Bottom of the lowest band, from local energies, in a hexagonal lattice with plane group p3

A particle in the infinite continuum has H = −∇² + V, where

V = 0.2 C₁ − 0.2 C₂
C₁ = sin x − sin y − sin(x − y)
C₂ = sin(3x − y) − sin(2x − 3y) − sin(x + 2y)

The coordinates are the phases bᵢ·r of the cell's reciprocal basis, so ∇² = ∂x² + ∂x∂y + ∂y², with energies in units of ħ²b₁²/2m. Reciprocal vectors G = (h, j) have integer entries, and |G|² = h² + hj + j². Bound the least energy E₀, which is measured from V's mean.

Bounds are rounded outwards (lower ones down, upper ones up). Percentages come from the printed numbers.

Term by term V ≥ −(0.2×3 + 0.2×3) = −1.2, and subdividing the cell proves V ≥ v = −0.768. To improve on E₀ ≥ −0.768, write H = (∇ + ∇S)†·(∇ + ∇S) + ε, with S real and periodic. Here ε = V + ∇²S − |∇S|² is the local energy of exp(−S). The first term is nonnegative and annihilates exp(−S), so min ε ≤ E₀ ≤ max ε (Barta).

Build S from C₁ and C₂. Each symmetrized wave C below has −∇²C = tC, so its coefficient in ∇Cᵢ·∇Cⱼ is that in CᵢCⱼ times (tᵢ + tⱼ − t)/2.

wave | t | size at most
C₁ | 1 | 3
C₂ | 7 | 3
C₃ = cos x + cos y + cos(x − y) | 1 | 3
C₄ = cos(2x − y) + cos(x − 2y) + cos(x + y) | 3 | 3
C₅ = cos 2x + cos 2y + cos(2x − 2y) | 4 | 3
C₆ = cos(3x − y) + cos(2x − 3y) + cos(x + 2y) | 7 | 3
C₇ = cos(3x − 2y) + cos(2x + y) + cos(x − 3y) | 7 | 3
C₈ = cos 3x + cos 3y + cos(3x − 3y) | 9 | 3
C₉ = cos(4x − 2y) + cos(2x − 4y) + cos(2x + 2y) | 12 | 3
C₁₀ = cos(4x − y) + cos(3x − 4y) + cos(x + 3y) | 13 | 3
C₁₁ = cos(5x − 4y) + cos(4x + y) + cos(x − 5y) | 21 | 3
C₁₂ = cos(6x − 2y) + cos(4x − 6y) + cos(2x + 4y) | 28 | 3

C₁² = 3/2 − C₃ + C₄ − (1/2) C₅, so |∇C₁|² = 3/2 − (1/2) C₃ − (1/2) C₄ + (1/2) C₅
C₁C₂ = (1/2) C₄ − (1/2) C₅ − (1/2) C₇ + (1/2) C₈ + (1/2) C₉ − (1/2) C₁₀, so ∇C₁·∇C₂ = (5/4) C₄ − C₅ − (1/4) C₇ − (1/4) C₈ − C₉ + (5/4) C₁₀
C₂² = 3/2 − C₆ + C₁₁ − (1/2) C₁₂, so |∇C₂|² = 21/2 − (7/2) C₆ − (7/2) C₁₁ + (7/2) C₁₂

For S = s₁C₁ + s₂C₂, ε has mean −1.5 s₁² − 10.5 s₂², and its terms include C₁ times 0.2 − s₁ and C₂ times −0.2 − 7 s₂.

The coefficients 0.2 and −1/35 would make ∇²S cancel V. Tuned for a term-by-term estimate, S = 0.18 C₁ − 0.028 C₂ gives
ε = −0.056832 + 0.02 C₁ − 0.004 C₂ + 0.0162 C₃ + 0.0288 C₄ − 0.02628 C₅ + 0.002744 C₆ − 0.00252 C₇ − 0.00252 C₈ − 0.01008 C₉ + 0.0126 C₁₀ + 0.002744 C₁₁ − 0.002744 C₁₂.
The waves add up to at most 0.39370 in size, so E₀ ≥ −0.4506.

Tuned for the true minimum, S = 0.13 C₁ − 0.028 C₂ gives
ε = −0.033582 + 0.07 C₁ − 0.004 C₂ + 0.00845 C₃ + 0.01755 C₄ − 0.01573 C₅ + 0.002744 C₆ − 0.00182 C₇ − 0.00182 C₈ − 0.00728 C₉ + 0.0091 C₁₀ + 0.002744 C₁₁ − 0.002744 C₁₂.
At (π, π/2), ε ≈ −0.1478, and subdivision proves −0.1715 ≤ ε ≤ 0.172 everywhere.

Since min ε is concave in S, it can be maximized numerically, and then proved by subdivision. The listed waves join S in order of their terms' sizes in the last ε above. The shortfall is measured from the upper end of −0.06724 ≤ E₀ ≤ −0.06723, which Ritz's method and a Schur complement give in 413 fully symmetric functions (the ground state is positive, so it has that symmetry).

waves in S | rounded coefficients of C₁, C₂ | E₀ ≥ | relative shortfall | time
C₁ and C₂ | 0.13, −0.028 | −0.1690 | 151% | 22 ms
+ C₄, C₅ | 0.18, −0.026 | −0.1212 | 80% | 32 ms
+ C₃, C₉, C₁₀ | 0.20, −0.027 | −0.0959 | 43% | 51 ms
+ C₆, C₇, C₈, C₁₁, C₁₂ | 0.19, −0.028 | −0.0813 | 21% | 77 ms
+ 12 more from the previous row's ε | 0.19, −0.028 | −0.0771 | 15% | 0.2 s
+ 24 more from the previous row's ε | 0.19, −0.028 | −0.0744 | 11% | 1.4 s

Add one wave to C₁ and C₂ and optimize again, for six of the ten others. C₃ with a rounded coefficient of 0.016 gives E₀ ≥ −0.1529 (removing 16% of the shortfall), C₄ with 0.012 gives −0.1656 (3.3%), C₅ with −0.0034 gives −0.1467 (22%), C₆ with 0.0012 gives −0.1620 (6.9%), C₉ with −0.0011 gives −0.1481 (21%) and C₁₀ with 0.0013 gives −0.1611 (7.8%).

Second-order perturbation theory gives −0.2²×(3/2)/1 − 0.2²×(3/2)/7 ≈ −0.06857, which is provably too low, by about 2.0% of |E₀|.